Second-order bounds on the dipole moment μ_z of BaS

BaS has a bond of 2.53 Å, with z pointing from Ba to S. Ĥ is the Coulomb Hamiltonian of 8 electrons (18 more are frozen) in 9 orbitals: 6σ² 7σ² 3π⁴ of Hartree–Fock (RHF) in def2-TZVP (whose core potential replaces a further 46 electrons, not counted in the labels), and the span of their 5 most occupied MP2 natural virtuals. Its rounded integrals define a finite-basis problem, not the continuum one. Energies are in Eh, with totals counted from E(RHF) = −422.681 Eh. The Fock levels are 6σ −0.695, 7σ −0.245, 3π −0.243, 4π 0.348, 8σ 0.381 and 1δ 0.683. Percentages are uncertified weights of vectors in excitations i → a of the RHF determinant (only the largest are listed).

ψ is the lowest of 1380 ¹A₁ states (in C₂v), and A is the dipole moment μ_z, Σqz over all charges q, about the centre of nuclear charge (in D). Operators are projected on these states. Enclose ⟨A⟩ in ψ with a width quadratic in the error of the trial states φ: the normalized Møller–Plesset wavefunctions through a given order. A sharp floor under the second level may be used. Bounds are rounded outwards. Widths are taken from the printed bounds; other table entries, intermediate steps and diagnostics use unrounded values.

As exceptions, shares of the width and ratios quoted in the text come from the printed numbers. The bound s on the sine of φ's angle to ψ is rounded up.

The one-electron matrix of A has the rounded eigenvalues −12.12, −10.04 (×2), −9.09 (×2), −5.9, −3.08 (×2), 2.37, and the frozen electrons add 47.43. Filling the unrounded ones from either end with 4 pairs gives A₋ = −35.2 ≤ A ≤ A₊ = 28.1. The second ¹A₁ level (95% 3π → 4π), rounded down, is β = 0.243. A verified Cholesky factorization of Ĥ − β plus a rank-one term proves that only ψ lies below it (this step needs the whole matrix, and is not timed below). Let E and a be the means in φ, r = (Ĥ − E)φ, σ = ‖r‖ and f = (A − a)φ. By Temple and Eckart, the sine of φ's angle to ψ is at most s = σ/√(σ² + (β − E)²).

For x ⊥ φ, subtracting [Ĥ, |x⟩⟨φ| − |φ⟩⟨x|] from A leaves ⟨A⟩ unchanged since ψ is an eigenstate (the hypervirial theorem). In φ, the mean becomes a′ = a − 2⟨r, x⟩ and the spread ρ = ‖f − Kx‖, where K is Ĥ − E projected off φ. Splitting ψ along and across φ then puts ⟨A⟩ between a′ ∓ 2sρ + s²(A∓ − a′ ∓ 2σ‖x‖), and solving Kx ≈ f removes the term linear in s.

Order 3 has E = −0.0873 and σ = 0.01163, so s = 0.01163/√(0.01163² + 0.3303²) ≈ 0.0352. It has a = −12.5003, ‖f‖ = 7.745 and ⟨r, f⟩ = −0.00891. On f, K has mean 0.59337 and root mean square 0.60684, so the best multiple is x = (0.59337/0.60684²) f = 1.61 f, with ρ = 7.745×√(1 − (0.59337/0.60684)²) ≈ 1.62. With x minimizing ρ among m vectors f, Kf, …:
m | ms | ρ | ‖x‖ | a′ | 2sρ | lower | upper
0 | – | 7.75 | 0 | −12.5003 | 0.545 | −13.1 | −11.9
1 | 4 | 1.62 | 12.5 | −12.4716 | 0.114 | −12.62 | −12.30
2 | 12 | 0.691 | 13.2 | −12.4645 | 0.0486 | −12.55 | −12.36
4 | 20 | 0.287 | 13.4 | −12.4656 | 0.0202 | −12.52 | −12.39
8 | 30 | 0.0247 | 13.6 | −12.4640 | 0.00174 | −12.495 | −12.411
16 | 43 | 6.90×10⁻⁵ | 13.6 | −12.4641 | 4.85×10⁻⁶ | −12.493 | −12.413

At m = 8 the bounds are −12.4640 − 0.00174 − 0.00124×(22.74 + 0.32) and −12.4640 + 0.00174 + 0.00124×(40.56 + 0.32). The two terms in ρ are then 4.1% of the width, against 91% at m = 0. The last x is 66% 7σ → 8σ and 22% 3π → 4π, and its largest contributions to a′ − a are 0.038 (7σ → 8σ), 0.018 (3π → 4π) and −0.011 (7σ 3π² → 4π² 8σ).

Diagonalization gives −12.46355, from which these errors are counted. Each row uses the first m within 15% of its best width (before clipping to A's range), and the last column divides its width by 0.578, the distance from RHF's −13.042 to the uncertified true −12.464 (A₋ or A₊ marks a bound no better than that):
φ | dimension | σ | s | error of a | of the last a′ | width at m = 0 | m used | lower | upper | relative width
RHF | 1 | 0.340 | 0.814 | −0.58 | −0.19 | 63 | 2 | A₋ | 26 | 110
order 1 | 68 | 0.113 | 0.330 | −0.26 | −0.034 | 18 | 4 | −15.6 | −7.4 | 14
order 2 | 723 | 0.0363 | 0.110 | 0.031 | −0.0042 | 4.3 | 8 | −12.76 | −11.96 | 1.4
order 3 | 1334 | 0.0116 | 0.0352 | −0.037 | −0.00059 | 1.2 | 8 | −12.495 | −12.411 | 0.15
order 4 | 1380 | 0.00417 | 0.0127 | −0.0025 | −9.7×10⁻⁵ | 0.41 | 8 | −12.468 | −12.456 | 0.021
order 6 | 1380 | 0.000680 | 0.00206 | −0.00020 | −3.3×10⁻⁶ | 0.065 | 16 | −12.46366 | −12.46338 | 0.00048

From order 1 to order 6, s falls 160-fold, the plain width 280-fold and the corrected one 29000-fold. The RHF value, −13.041934, is first excluded by order 2, and order 6 proves that correlation in this space raises ⟨A⟩ by 0.57827 to 0.57856 D. ⟨A⟩ is negative, as order 1 is the first to prove, so that the S end is the negative one. Of the uncertified shift, 0.578, changes of occupation (chiefly 7σ −0.035, 3π −0.093, 4π +0.071, 8σ +0.031 and 1δ +0.036) supply 0.335. The other 0.243 is off-diagonal, A_pq times the density matrix, with its largest terms from 7σ–8σ (2×4.98×0.0245 ≈ 0.24), 6σ–7σ (2×4.07×0.00841 ≈ 0.068) and 3π–4π (4×3.16×(−0.00351) ≈ −0.044).

Changing Ba–S from 2.53 Å, with new orbitals, order 6 gives:
Ba–S | RHF | range | s | m | ρ | a′ | lower | upper
2.20 Å | −9.31 | [−36.9, 25.3] | 0.0015 | 16 | 1.8×10⁻⁵ | −9.00580 | −9.00586 | −9.00572
3.40 Å | −16.9 | [−38, 39.7] | 0.16 | 8 | 0.21 | −14.9 | −15.6 | −13.3
4.00 Å | −12.31 | [−44.1, 29.6] | 0.041 | 16 | 0.011 | −14.21 | −14.26 | −14.13

So ⟨A⟩ falls at each step up to 3.40 Å.